Stretching zero-point energy of FBeCl

Consider the 2 bonds of FBeCl, leaving out all other motion: 1 is Be–F (1.376 Å, a = 1.92 Å⁻¹); 2 is Be–Cl (1.811 Å, a = 1.49 Å⁻¹). With Δrᵢ a bond's extension and aᵢ its Morse parameter, let xᵢ = aᵢΔrᵢ ∈ ℝ, pᵢ = −i∂/∂xᵢ and yᵢ = 1 − exp(−xᵢ). Wilson's kinetic matrix and B3LYP/def2-TZVPP force constants, rounded and without couplings under 0.4%, give symmetric matrices g and f. In cm⁻¹, H = p·gp + y·fy, with

p·gp = 10.17p₁² + 5.223p₂² − 10.7p₁p₂,
y·fy = 38230y₁² + 34680y₂² + 2904y₁y₂.

Bound its lowest eigenvalue E. All claims are about this model, not about experiment.

Bounds, including any figure marked "at least" or "at most", are rounded outwards (lower ones down, upper ones up); within lower bounds, ε and d·η/2 are rounded up, and the bonds' energies down, while the full N is shrunk slightly. The percentages below come from the printed numbers.

Uncoupled, each bond would be a Morse oscillator with energy √(gᵢᵢfᵢᵢ) − gᵢᵢ/4, in all 620.995 + 424.292 = 1045.287. Since |2gᵢⱼpᵢpⱼ| ≤ ε(gᵢᵢpᵢ² + gⱼⱼpⱼ²) for ε = |gᵢⱼ|/√(gᵢᵢgⱼⱼ), and likewise for f, paying for the cross terms leaves the shares (0.265, 0.265) of the gᵢᵢ and (0.96, 0.96) of the fᵢᵢ. So E ≥ 313.82 + 214.31 = 528.13, and with one quantum in bond 2 the next level is at least 954.69.

Completing a square with any vector field F(x) gives p·gp ≥ div F − F·g⁻¹F. Take F = N(y − η) for a matrix N with diagonal d, so that div F = Σdᵢ(1 − yᵢ), and put η = f⁻¹d/2. What remains is a quadratic form, and

E ≥ tr N − d·η/2 whenever f − Nᵀg⁻¹N ⪰ 0.

For N = diag(357.9, 199) that matrix has the pivots 10900, 19.5, and E ≥ 556.9 − 1.09. The choice N = √(gf) makes the matrix vanish. Its trace is half the sum of the harmonic frequencies 515.6, 1397.1, which before their rounding is at least 956.31. It has d = (586.73, 369.58) and η = (0.00748, 0.00502), whose unrounded values give d·η/2 ≤ 3.13. A rounded version that passes the test exactly is N = [586.72, −178.57; −205.94, 369.57], which gives 953.16.

From above, take the product of exp(−bᵢ(1 − mᵢ)xᵢ + bᵢyᵢ), with b = (61.31, 81.49) and means ⟨y⟩ = m = (0.00793, 0.0058). Its energy is 520.87 (kinetic) + 520.86 (variances) + 3.70 (m·fm). Ritz's method multiplies it by polynomials in y. Each distance below is to the best opposite bound, 953.18 or 953.45, relative to the anharmonic correction 3.13.

method | bound | distance | time
N diagonal | ≥ 555.81 | 12700% | 20 ms
N full (4 entries) | ≥ 953.18 | 8.6% | <1 ms
degree 0 (1 function) | ≤ 1045.5 | 2950% | 10 ms
degree 2 (6 functions) | ≤ 964.6 | 365% | 10 ms
degree 4 (15 functions) | ≤ 955.2 | 65% | 10 ms
degree 6 (28 functions) | ≤ 953.74 | 18% | 10 ms
degree 8 (45 functions) | ≤ 953.50 | 10% | 10 ms
degree 12 (91 functions) | ≤ 953.45 | 8.6% | 20 ms

Temple's inequality, with the variance 4.959 at degree 12 and the next level's bound 954.69, gives E ≥ 949.4. That is no better than the full N. So 953.18 ≤ E ≤ 953.45 for FBeCl, and the uncoupled value is too high by at least 91.

Relative to the diagonal, bonds 1 and 2 are coupled by −0.734 in g and 0.040 in f, and their y's have correlation −0.444 in the Ritz state. Ignoring it costs at most 400 from below (N diagonal) and at most 93 from above (a product).

Gaps and ratios use the printed bounds unless stated. Intermediate decimals and uncertified values are each rounded from full precision. The final lower bound is that of the full N, kept to eight decimals. The rounded N that is printed proves less.